Certified bond orders and spin densities of a C₁₂H₁₂ non-Kekulé diradical with one square in the Hubbard model

The molecule is C₁₂H₁₂, with the SMILES [CH2]C(=C)C(C([CH2])=C)=C1C=CC1=C. Its 12 carbons, numbered in that order, have one π orbital each, and the 12 bonds are 1–2–3, 4–5–6, 8–9–10–11–12, 2–4, 4–8, 5–7 and 8–11. The Hamiltonian is H = −t Σ hᵢⱼ + U Σ nᵢ↑nᵢ↓, where hᵢⱼ = Σσ (c†ᵢσ cⱼσ + h.c.) hops along a bond. Here t = 1 and U = 6, so energies are in units of t.

Consider the lowest state of this finite lattice model with 12 π electrons and total spin S = Sᶻ = 1, or the equal mixture if there are several. We bound its expectation values of 12 local operators X, such as h₁₁,₁₂, Sᶻ₁, n₁↑n₁↓ and S₁₁·S₁₂. A bond's order is ⟨hᵢⱼ⟩/2.

Bounds are rounded outwards (lower ones down, upper ones up). Ratios and percentages come from the printed numbers.

The Hückel levels are ±2.396, ±1.889, ±1.414, ±0.698, ±0.448 and 0 (twice), so 12 free electrons leave an open shell, with two in the two orbitals at 0. A Lanczos vector of spin 1 over 627,264 determinants shows that the lowest triplet has ⟨H⟩ ≤ −4.7247, against −3.8118 for the best determinant found, a correlation energy of 0.9129. So that triplet's ⟨X⟩ lies between the least and greatest values over all moments that obey its ceiling on ⟨H⟩, make ⟨A†B⟩ a positive semidefinite matrix, and have ⟨A†Z⟩ = 0 for Z = Σnᵢ − 12 and the total Sᶻ − 1 and S⁺. They are also invariant under particle–hole conjugation and the eight permutations of the atoms that preserve H. A and B run over 1, cᵢσ, nᵢ, nᵢ↑nᵢ↓, cᵢ↑cᵢ↓ and the spins Sᵢ and the families below, together with adjoints, spin-rotated images and i ↔ j.

level | added | moments | ⟨H⟩ ≥ | room under the ceiling | room/correlation energy | seconds for all X
1 | nᵢ↓cᵢ↑ on the 12 atoms | 362 | −5.8294 | 1.1047 | 121% | 3.3
2 | Sᶻᵢcⱼ↑ + S⁻ᵢcⱼ↓ on the 12 bonds | 711 | −5.1254 | 0.4007 | 44% | 12
3 | Sᶻᵢcₖ↑ + S⁻ᵢcₖ↓ on the 15 pairs i, k two bonds apart; Sᵢ×Sⱼ on the 12 bonds; c†ᵢσ cⱼσ′ and cᵢσ cⱼσ′ on the 12 bonds | 1948 | −4.8842 | 0.1595 | 17% | 110
4 | stationarity conditions, ⟨[H, A†B]⟩ = 0, true of any eigenstate, for A and B of the form cᵢ↑ or nᵢ↓cᵢ↑ | 2016 | −4.8786 | 0.1539 | 17% | 150

Each end of each interval on ⟨X⟩ has its own verified certificate.

X | free electrons | level 1 | level 2 | level 3 | level 4 | symmetry-averaged trial state
h₁₂ | 1.301 | [0.19, 1.30] | [0.41, 1.10] | [0.548, 0.980] | [0.647, 0.842] | 0.787
h₂₄ | 0.761 | [−0.14, 1.33] | [0.11, 1.12] | [0.280, 0.941] | [0.325, 0.870] | 0.547
h₄₈ | 1.472 | [−0.54, 1.76] | [0.01, 1.52] | [0.338, 1.327] | [0.409, 1.197] | 0.841
h₈,₁₁ | 0.628 | [−0.63, 1.72] | [−0.18, 1.31] | [0.059, 1.035] | [0.133, 0.946] | 0.487
h₁₁,₁₂ | 1.738 | [−0.52, 1.88] | [0.07, 1.63] | [0.384, 1.432] | [0.521, 1.123] | 0.967
h₁₁,₁₂ − h₈,₁₁ | 1.110 | [−1.70, 1.97] | [−0.85, 1.45] | [−0.417, 1.149] | [−0.272, 0.919] | 0.480
Sᶻ₁ | 0.250 | [−0.28, 0.39] | [−0.08, 0.39] | [0.076, 0.380] | [0.081, 0.377] | 0.330
Sᶻ₂ | 0.000 | [−0.31, 0.43] | [−0.30, 0.29] | [−0.250, 0.134] | [−0.240, 0.114] | −0.154
n₁↑n₁↓ | 0.187 | [0.001, 0.099] | [0.008, 0.070] | [0.0156, 0.0551] | [0.0251, 0.0412] | 0.0319
n₂↑n₂↓ | 0.250 | [0.01, 0.22] | [0.029, 0.142] | [0.043, 0.116] | [0.065, 0.096] | 0.075
S₈·S₁₁ | −0.037 | [−0.75, 0.75] | [−0.62, 0.19] | [−0.483, 0.110] | [−0.472, 0.105] | −0.173
S₁₁·S₁₂ | −0.283 | [−0.75, 0.75] | [−0.72, 0.15] | [−0.686, −0.156] | [−0.658, −0.171] | −0.541

Level 1 proves that the interaction lowers ⟨n₁↑n₁↓⟩. No level proves that bond 11–12 has a higher order than 8–11, that the interaction lowers ⟨S₁₁·S₁₂⟩ or that the spin density on atom 2 is negative, as in the trial state. Subtracting level 4's intervals of h₁₁,₁₂ and h₈,₁₁ would give [−0.425, 0.990], 1.19 times as wide as bounding the difference itself. Stationarity narrows the intervals by 3% for Sᶻ₁ up to 59% for n₁↑n₁↓.

A worse trial state raises the ceiling. At level 3 the interval for h₈,₁₁ then grows like this:

ceiling raised by | room | interval | width/√room
0 | 0.1595 | [0.059, 1.035] | 2.4
0.2 | 0.3595 | [−0.155, 1.283] | 2.4
0.5 | 0.6595 | [−0.383, 1.524] | 2.3
2 | 2.1595 | [−1.123, 1.973] | 2.1

From the first row to the third, the width goes as the room to the power 0.47, near the ½ expected if the least energy at fixed ⟨X⟩ is quadratic in ⟨X⟩.